Delsarte–Yudin bounds for 48 particles on the sphere S³ with the Coulomb repulsion 1/r

N = 48 classical particles lie on the unit sphere in ℝ⁴, and r is the chord between two. The energy E sums 1/r over all 1128 pairs, and E₀ is its minimum.

Bounds are rounded outwards (lower ones down, upper ones up). Gaps come from the printed bounds, and shares of the gap are rounded so that they add up.

With t = x·y = 1 − r²/2, a pair has f(t) = 1/(2 − 2t)^(1/2). The zonal polynomials of S³ are P₁ = t, P₂ = (4t² − 1)/3, P₃ = 2t³ − t, P₄ = (16t⁴ − 12t² + 1)/5, P₅ = (16t⁵ − 16t³ + 3t)/3, P₆ = (64t⁶ − 80t⁴ + 24t² − 1)/7, … By the addition theorem, each structure factor S_k = 1 + (1/24) Σ_pairs P_k(t) is a sum of squares. For h = Σ c_k P_k,
E = 1152 c₀ − 24 h(1) + Σ_pairs (f − h) + 24 Σ_(k≥1) c_k S_k,
so E₀ ≥ 1152 c₀ − 24 h(1) if h ≤ f and c₁, c₂, … ≥ 0.

Where should h touch f? The uniform moments are ⟨t^j⟩ = 0, 1/4, 0, 1/8, 0, 5/64, 0, 7/128, … If S₁ to S_m vanished, a particle's 47 partners would have Σ t^j = 48⟨t^j⟩ − 1 = −1, 11, −1, 5, −1, 11/4, −1, 13/8, … up to j = m. Rule m, the Gauss or Radau quadrature for these sums, puts w partners at each root t of a polynomial. As f's derivatives are nonnegative, its Hermite interpolant there is an h ≤ f. Each has c_k ≥ 0, and proves E₀ ≥ 24 Σ w f. The last column is the rule's own 1 + Σ w P_(m+1)(t), which no real configuration can make negative. All entries are calculated from the unrounded t and w.
m | polynomial | t (w) | f(t) | lower bound | S_(m+1)
1 | 47t + 1 | −0.021 (47) | 0.6997 | 789.2 | −15
2 | (t + 1)(23t − 5) | −1 (9.21), 5/23 (37.79) | 0.5000, 0.7993 | 835.4 | −16
3 | 43t² + 3t − 10 | −0.518 (22.84), 0.449 (24.16) | 0.5738, 0.9523 | 866.7 | −7.6
4 | (t + 1)(30t² − 7t − 5) | −1 (3.19), −0.308 (25.35), 0.541 (18.46) | 0.5000, 0.6183, 1.044 | 877.02 | −7.5
5 | 34t³ + 6t² − 15t − 1 | −0.727 (10.85), −0.066 (22.57), 0.617 (13.58) | 0.5380, 0.6850, 1.142 | 883.30 | −3.6
6 | (t + 1)(56t³ − 6t² − 21t + 1) | −1 (1.35), −0.585 (13.87), 0.047 (20.13), 0.645 (11.65) | 0.5000, 0.5616, 0.7244, 1.187 | 885.108 | −2.1
7 | 72t⁴ + 40t³ − 39t² − 15t + 2 | −0.860 (4.34), −0.459 (13.81), 0.107 (17.98), 0.656 (10.88) | 0.5185, 0.5854, 0.7484, 1.206 | 885.590 | 2.1
At m = 8, the rule has a root outside (−1, 1). Rule 7 has S₉ = 5.9, S₁₀ = −0.61, S₁₁ = −2.1, S₁₂ = 1.7, S₁₃ = 0.72.

For an explicit h of degree 5, round the nodes to −0.7, −0.7, −0.1, −0.1, 0.6, 0.6 (doubled where h is tangent). Calculated unrounded and shown to 5 decimals, f's divided differences are
order 0: 0.54233, 0.54233, 0.6742, 0.6742, 1.11803, 1.11803
order 1: 0.15951, 0.21979, 0.30645, 0.63405, 1.39754
order 2: 0.10047, 0.14444, 0.46799, 1.09071
order 3: 0.07329, 0.24888, 0.88959
order 4: 0.13508, 0.49285
order 5: 0.27521
h = 0.54233 + 0.15951(t + 0.7) + 0.10047(t + 0.7)² + 0.07329(t + 0.7)²(t + 0.1) + 0.13508(t + 0.7)²(t + 0.1)² + 0.27521(t + 0.7)²(t + 0.1)²(t − 0.6)
= 0.70666 + 0.34432t + 0.21778t² + 0.23987t³ + 0.41029t⁴ + 0.27521t⁵
= 0.81239 + 0.55026 P₁ + 0.39412 P₂ + 0.25754 P₃ + 0.12821 P₄ + 0.0516 P₅.
Here f − h = (t + 0.7)²(t + 0.1)²(t − 0.6)² f⁽⁶⁾(ξ)/720 ≥ 0, h(1) = 2.1941 and E₀ ≥ 883.2.

Rule 7 violates S₁₀ ≥ 0. Linear programs go further, with h ≤ f proved in interval arithmetic.
degree | k > 7 held at S_k ≈ 0 | nearest shells t (w) with w ≥ 0.01, uncertified | lower bound | next S_k ≤ −0.002 (k ≤ 24) | seconds
10 | 10 | −0.451 (13.64), 0.109 (17.87), 0.656 (10.86) | 885.598 | S₁₁ = −2.6 | 0.04
11 | 10, 11 | −0.245 (7.32), 0.138 (15.82), 0.658 (10.67) | 885.662 | S₁₂ = −0.87 | 0.04
12 | 10, 11, 12 | −0.163 (7.41), 0.154 (14.38), 0.659 (10.6) | 885.682 | S₁₃ = −0.62 | 0.05
13 | 10, 11, 12, 13 | −0.111 (7.68), 0.165 (13.24), 0.66 (10.56) | 885.691 | S₁₉ = −0.24 | 0.08
24 | 10, 11, 12, 13, 19, 20 | −0.106 (7.63), 0.166 (13.15), 0.66 (10.56) | 885.691 | – | 0.1

The best of 1000 numerical descents has, numerically, the same distances around every particle. Its pairs lie at t = −1 (×24), −0.707 (×48), −0.683 (×96), −0.612 (×96), −0.354 (×96), −0.183 (×96), 0 (×240), 0.183 (×96), 0.354 (×96), 0.612 (×96), 0.683 (×96), 0.707 (×48), where f = 0.5000, 0.5412, 0.5451, 0.5569, 0.6078, 0.6501, 0.7071, 0.7823, 0.8795, 1.136, 1.256, 1.307 (at the unrounded t). Its verified energy gives 885.691 ≤ E₀ ≤ 886.071. Random positions average 957.48, so the correlation energy (the amount that the upper bound saves) is 71.41. Relative to the correlation energy, the gap is 136% at degree 1, 71% at 2, 27% at 3, 13% at 4, 3.9% at 5, 1.3% at 6, 0.67% at 7, 0.66% at 10, 0.57% at 11, 0.54% at 12, 0.53% at 13 and 0.53% at 24.

Of the remaining gap of 0.380, Σ (f − h) supplies 56.3% (all shares are uncertified, and from unrounded values). Here the trial's pairs are assigned to the relaxed optimum's nearest shell in t:
r | partners, relaxed | partners, trial | share of gap
0.825 | 10.6 | 10 | 39.3%
1.291 | 13.1 | 8 | 13.6%
1.487 | 7.63 | 14 | 0.8%
1.716 | 6.37 | 4 | 0.1%
1.759 | 5.10 | 4 | under 0.1%
1.886 | 2.17 | 6 | 0.1%
1.957 | 2.03 | 1 | 2.4%
The S_k supply 43.7%, with under 0.1% from those that the next table leaves out. Forbidding P_k at degree 24 adds the last column to the relative gap. A 0 means zero within the solvers' tolerance.
k | c_k | relaxed S_k | trial S_k | share of gap | loss
1 | 0.576 | 0 | 0 | 0% | 360%
2 | 0.444 | 0 | 0 | 0% | 117%
5 | 0.108 | 0 | 0 | 0% | 11%
6 | 0.0450 | 0 | 0 | 0% | 2.8%
7 | 0.0116 | 0 | 0 | 0% | 0.55%
8 | 0 | 2.8 | 4.7 | 0% | 0
9 | 0 | 4.0 | 0 | 0% | 0
10 | 0.00247 | 0 | 2.2 | 34.1% | 0.033%
12 | 0.00208 | 0 | 0.69 | 9.1% | 0.035%
20 | 4.08×10⁻⁵ | 0 | 1.7 | 0.5% | 0.00022%

No slack term can exceed the gap, so a ground state has every r ≥ 0.42 (by interval bounds on the last f − h; the trial's least is 0.765) and S₁ ≤ 0.380/(24c₁) ≤ 0.028, or |Σx| ≤ 1.2.